Four charged spinless bosons on a sphere around a monopole

Four charged spinless bosons move on a continuous sphere of radius R = 2 bohr, pierced evenly by three flux quanta (all Landau levels, no Zeeman term). In units of R and ħ²/mR², and with kinetic momenta π, H = Σ½πᵢ² + ΣV over six pairs, with V = 2/r along the chord r. E is the lowest level with L = 4.

Bounds are rounded outwards (lower ones down, upper ones up). Gaps come from the printed numbers.

Shells l = 3/2, 5/2, 7/2, 9/2, … have energies 0.75, 3.25, 6.75, 11.25, … This symmetry first occurs in the configuration (3/2)⁴, and has 1, 3, 5, 3, 4, 9, 2, … multiplets at kinetic energies 3, 5.5, 8, 9, 10.5, 11.5, 13, … So r ≤ 2 gives E ≥ 3 + 6 × 1 = 9.

In Legendre polynomials 1/r = ΣPₖ and r = 4/3 − (4/5)P₁ − (4/21)P₂ − (4/45)P₃ − … By exchange symmetry and angular momentum J, that state and the first of some other symmetries have these numbers of pairs.
pair | J | ⟨1/r⟩ = ⟨P₀⟩ + ⟨P₁⟩ + … | ⟨r⟩ | L = 4 | L = 3 | L = 2 | L = 6
(3/2)², symmetric | 1 | 1 − 11/25 + 1/25 + 3/175 = 108/175 | 176/105 | 11/5 | 3 | 18/5 | 0
(3/2)², symmetric | 3 | 1 + 9/25 + 1/25 + 1/1225 = 1716/1225 | 2288/2205 | 19/5 | 3 | 12/5 | 6
For L = 4, first order is 3 + 2 × (1.3577 + 5.3231), so E ≤ 16.362. Bazley's V ≥ Π(ΠV⁻¹Π)⁻¹Π, with Π projecting on this configuration, puts 1/⟨r⟩ for ⟨1/r⟩, giving 3 + 2 × (1.3125 + 3.6622) ≈ 12.949, but the untouched levels start at 5.5, so only that much is proved.

Projecting V + c on all products under a kinetic cut leaves the others above cut − 6c. For example 1/(V + 2.6) ≈ 0.235 − 0.0667P₁ − 0.0381P₂ − 0.0245P₃ − … Against Rayleigh–Ritz there, relative to the Coulomb shift 11.0:
cut | multiplets | c | lower | upper | gap | time
8 | 4 | 0 | 8.000 | 14.961 | 63% | 10 ms
10.5 | 12 | 0 | 10.500 | 14.266 | 34% | 30 ms
14 | 30 | 0 | 13.623 | 14.119 | 4.5% | 70 ms
18.5 | 74 | 0.7 | 13.722 | 14.015 | 2.7% | 0.14 s
23.5 | 150 | 1.5 | 13.770 | 13.981 | 1.9% | 0.39 s
30 | 306 | 2.6 | 13.810 | 13.958 | 1.3% | 2.2 s
At the last cut c = 0 would give 13.776. Altogether 13.810 ≤ E ≤ 13.958. In the trial state's main configurations, the projected (and trial) state has weight 0.682 (0.643) in (3/2)⁴, 0.234 (0.248) in (3/2)³(5/2), 0.054 (0.066) in (3/2)²(5/2)², 0.015 (0.019) in (3/2)³(7/2) and 0.006 (0.008) in (3/2)²(5/2)(7/2), and its pairs average P₁ ≈ −0.123 (−0.131), P₂ ≈ −0.031 (−0.040) and P₃ ≈ −0.020 (−0.023).

The same method encloses those other symmetries' lowest levels.
symmetry | first in | first order | lowest level | against E
L = 3 | (3/2)⁴ | 3 + 2 × (1.8514 + 4.2024) ≈ 15.108 | [13.01, 13.16] | 0.650 to 0.948 below
L = 2 | (3/2)⁴ | 3 + 2 × (2.2217 + 3.3620) ≈ 14.167 | [12.84, 13.04] | 0.770 to 1.118 below
L = 6 | (3/2)⁴ | 3 + 2 × (8.4049) ≈ 19.810 | [15.11, 15.33] | 1.152 to 1.520 above